Two bosons in a one-dimensional trap with a point barrier

Two identical bosons A of mass 1 move on a continuous line, each in a harmonic trap with ħ = ω = 1, at whose centre sits a fixed point barrier B. Pairs repel by gδ(x − x′), with g(AA) = 3 and g(AB) = 0.5. E is the third level of odd parity.

Bounds are rounded outwards (lower ones down, upper ones up). Gaps come from the printed numbers.

In mass-scaled coordinates this is a plane oscillator, where a pair of reduced mass μ makes a δ line of strength γ = g√μ: 3√(1/2) = 2.1213 for AA and 0.5√1 = 0.50000 for AB. Each ordering fills a wedge of angle φ, with cos²φ = (1/2) × 1/1² = 1/2 (45.00°) for AAB and φ = 90° for ABA. Free levels are 2, 4, 4, 6, 6, 6, 8, 8, …, and hard cores on all three pairs give 3 + 180°/45.00° in AAB, so 4 ≤ E ≤ 7.

In the free states with (3, 0) and (1, 2) quanta along and across AA, √π V = 2.1213 × [[1, 0], [0, 1/2]] + 2 × 0.50000 × [[5/16, 0.1083], [0.1083, 7/16]] ≈ [[2.434, 0.108], [0.108, 1.498]], with eigenvalues 1.486 and 2.446, so first order estimates 4 + 2.446/√π = 5.380.

Weinstein weakens each line by letting it act on only n Hermite modes. With G their free resolvent, each negative eigenvalue of 1/γ + G(ε) is a level lifted above ε. Take ε = 4.45 and the mode x exp(−x²/2), which leaves 2.95 for the motion across. On one line G = Γ(−1.225)/2Γ(−0.725) = −0.4788. Between lines whose directions differ by θ, √π G = Σⱼ C(2j, j) 4⁻ʲ cos²ʲ⁻¹θ (cos²θ − 2j sin²θ)/(2j + 2 − ε):
AA and AB, θ = 45.00°: √(1/2) × [−1/2.45 + (1/4)/0.45 − (9/32)/1.55 − (25/128)/3.55 − (245/2048)/5.55 + …], so the whole series gives G = −0.0508
AB and the other AB, θ = 180° − 90.00°: G = 0 at a right angle.
On AA and the normalized sum of the AB modes (whose coupling to AA gains √2), 1/γ + G = [[0.4714 − 0.4788, −0.0718], [−0.0718, 2.0000 − 0.4788 + 0]], with eigenvalues −0.011 and 1.52. Of three free levels under 4.45, two can stay, so E ≥ 4.45. At 4.5, [[0.066, −0.103], [−0.103, 1.594]] lifts zero of three, too few.

Rayleigh–Ritz with polynomials in each wedge's polar coordinates gives upper bounds. Gaps are relative to the shift from 4, about 0.843.
n | trial functions | lower | upper | gap | time
1 | hard cores | 4.45 | 7.00 | 302% | 60 ms
2 | 12 | 4.81 | 5.64 | 98% | 70 ms
4 | 40 | 4.8421 | 4.8433 | 0.14% | 0.098 s
8 | 84 | 4.84309 | 4.84321 | 0.014% | 0.14 s
16 | 180 | 4.843187 | 4.843203 | 0.0019% | 0.29 s
32 | 288 | 4.8431997 | 4.8432021 | 0.00028% | 0.69 s
So 4.8431997 ≤ E ≤ 4.8432021. Eight modes give 4.233 without AA (whose trial ⟨V⟩ is 0.313) and 4.599 without AB (whose trial ⟨V⟩ is 0.238).

The same methods enclose the other low levels of this symmetry.
level | free | bounds (lower at n = 8) | all cores hard
lowest | 2 | [2.924562, 2.924595] | 1 + 180°/45.00° ≈ 5.000 in AAB
second | 4 | [4.548328, 4.548332] | 1 + 360°/90.00° ≈ 5.000 in ABA
fourth | 6 | [6.478733, 6.478743] | 3 + 360°/90.00° ≈ 7.000 in ABA
fifth | 6 | [6.686280, 6.686294] | 5 + 180°/45.00° ≈ 9.000 in AAB
sixth | 6 | [6.78624, 6.78649] | 1 + 360°/45.00° ≈ 9.000 in AAB

Scaling all couplings:
g(AA), g(AB) | lower at n = 16 | upper
0.3, 0.05 | 4.1292178 | 4.1292179
1.5, 0.25 | 4.5164916 | 4.5164952
6, 1 | 5.274297 | 5.274334
30, 5 | 6.353150 | 6.353171